Sums of squares for a spin-½ chain with XX, XZ and YY terms

Each site n ∈ ℤ has a spin ½, with Pauli matrices Xₙ, Yₙ, Zₙ, and

H = Σₙ [−XₙXₙ₊₁ + 0.25 XₙZₙ₊₁ − 0.5 YₙYₙ₊₁].

Bound the ground-state energy per site, e, by writing H as a constant plus squares.

Bounds are rounded outwards (lower ones down, upper ones up), but values after ≈ are rounded to the nearest. Gaps come from the printed numbers.

Term by term, e ≥ −1.75. Anticommuting terms do better: (−X₁X₂ + 0.25X₁Z₂ − 0.5Y₂Y₃)² = 1.3125, so e ≥ −√1.3125 ≥ −1.146.

A square A†A has a nonnegative mean, and a Pauli string's lies in [−1, 1]. Write ≃ for equality once summed over translates.
A = 9Y₂ − 4Y₃ + 2iX₁X₂ + 8iX₁Z₂ has A†A = 165 − 144X₁X₂ + 36X₁Z₂ − 72Y₂Y₃ ≃ 165 − 144X₁X₂ + 36X₁Z₂ − 72Y₁Y₂.
The summand of H is then ≃ (1/144) A†A − 55/48, so e ≥ −55/48 ≈ −1.1458. That does no better than the anticommuting sets.

Matrix-product states of bond dimension χ give e ≤ −1.0805 (χ = 2) and −1.0816 (χ = 4 to 32). The best product state found has −1.0154, which puts the correlation energy at about 0.0662. Gaps to −1.0816 below are fractions of that.

A semidefinite program finds the best squares built from all strings, of limited length, in a window of sites, with leftover terms of H bounded by their size:

most factors | most sites spanned | window | strings | e ≥ | gap | time
1 | 1 | 4 | 13 | −1.531 | 679% | 0.02 s
1 | 1 | 12 | 37 | −1.531 | 679% | 0.03 s
2 | 2 | 4 | 40 | −1.138 | 85% | 0.02 s
2 | 2 | 10 | 112 | −1.104 | 34% | 0.1 s
2 | 3 | 6 | 100 | −1.104 | 34% | 0.1 s
3 | 3 | 4 | 112 | −1.138 | 85% | 0.06 s
3 | 3 | 6 | 208 | −1.097 | 23% | 0.5 s
2 | 3 | 10 | 184 | −1.098 | 25% | 0.9 s
3 | 3 | 8 | 304 | −1.0863 | 7.1% | 4 s
3 | 4 | 6 | 397 | −1.097 | 23% | 2 s

So −1.0863 ≤ e ≤ −1.0816. The lower bound comes from the row (3, 3, 8), by a separate certificate that is not printed.

uncertified mean | best row's optimum | trial state
XₙXₙ₊₁ | 0.903 | 0.915
XₙZₙ₊₁ | −0.145 | −0.143
YₙYₙ₊₁ | 0.294 | 0.261